The lowest P° level of three bosons on a centre of charge 10, by a homotopy in the repulsion

Three identical spinless bosons of unit mass and charge −1 move around a fixed charge Z = 10. In the continuum and in atomic units, H = Σᵢ(pᵢ²/2 − 10/rᵢ) + Σᵢ<ⱼ 1/rᵢⱼ. The sector P° has L = 1 and odd parity, with multiplets at E₁ ≤ E₂ ≤ …. Enclose E₁, starting from the fact that E₅ and the levels below it are at least what they would be without repulsion.

Bounds on energies are rounded outwards (lower ones down, upper ones up), with the limit on Z rounded down. Gaps and distances come from the printed numbers.

In lengths 1/Z, H/Z² = H₀ + λV, where H₀ is hydrogenic, V is the repulsion and λ = 1/Z. As V ≥ 0, each level eₖ(λ) rises with λ, so a lower bound proved at one λ holds at all larger ones. Near λ = 0:
k | configuration | eₖ(0) | slope
1 | 1s²2p | −9/8 ≥ −1.12500 | 1.1447
2 | 1s²3p | −19/18 ≥ −1.05556 | 0.8517
3 | 1s²4p | −33/32 ≥ −1.03125 | 0.7517
4 | 1s²5p | −51/50 ≥ −1.02000 | 0.7058
5 | 1s²6p | −73/72 ≥ −1.01389 | 0.6810

Temple's inequality needs a lower bound on e₂ above the trial energy. To first order, e₁ passes e₂(0) at Z = 1.1447/0.06944 = 16.5. So we start higher, from ρ = e₅(0), and raise λ, if there's room, until the level beneath has nearly reached ρ. The Lehmann–Goerisch method, in ball arithmetic, then bounds all levels under ρ from below, and the best bound so far on the top one is the next ρ. The trial functions are sums of Gaussians exp(−Σ aᵢⱼ rᵢ·rⱼ) times one component of a vector u, with u linear in the rᵢ, projected on P°.

1. λ = 0.00782, with ρ = −1.01389 ≤ e₅. First order would put e₄ at −1.0145. With 360 Gaussians (93 s) the Ritz values are −1.11609, −1.04891, −1.02538 and −1.01449, and the lower bounds −1.11610, −1.04893, −1.02543 and −1.01511. The top Ritz value is 0.00060 below ρ, and the new bound on e₄ is 0.00062 below that.
2. λ = 0.021, with ρ = −1.01511 ≤ e₄. First order would put e₃ at −1.0155. With 320 Gaussians (66 s) the Ritz values are −1.10129, −1.03784 and −1.01559, and the lower bounds −1.10130, −1.03786 and −1.01599. The top Ritz value is 0.00048 below ρ, and the new bound on e₃ is 0.00040 below that.
3. λ = 0.047, with ρ = −1.01599 ≤ e₃. First order would put e₂ at −1.0155. With 280 Gaussians (48 s) the Ritz values are −1.07286 and −1.01639, and the lower bounds −1.07287 and −1.01704. The top Ritz value is 0.00040 below ρ, and the new bound on e₂ is 0.00065 below that.

So E₂ ≥ −1.01704Z² for every Z ≤ 21.2. The chain has kept 92% of the distance from e₂(0) to e₅(0). With this ρ, one vector of 240 Gaussians, reoptimized for each Z, gives the following, where gaps are relative to the upper bound's rise above e₁(0).
Z | e₁ ≤ | distance below ρ | e₁ ≥ | gap
9 | −1.007015 | −0.010025 | no bound | –
10 | −1.018000 | 0.000960 | −1.018175 | 0.16%
11 | −1.027120 | 0.010080 | −1.027136 | 0.016%
13 | −1.041383 | 0.024343 | −1.041391 | 0.0096%

For Z = 10, multiplying by 100 gives −101.8175 ≤ E₁ ≤ −101.8000 and E₂ − E₁ ≥ 0.096. The bare e₂(0) would have been 0.038 too low. No such chain can start above H₀'s continuum, which is no higher than −1 in this sector. To first order e₁ gets there at Z = 9.2.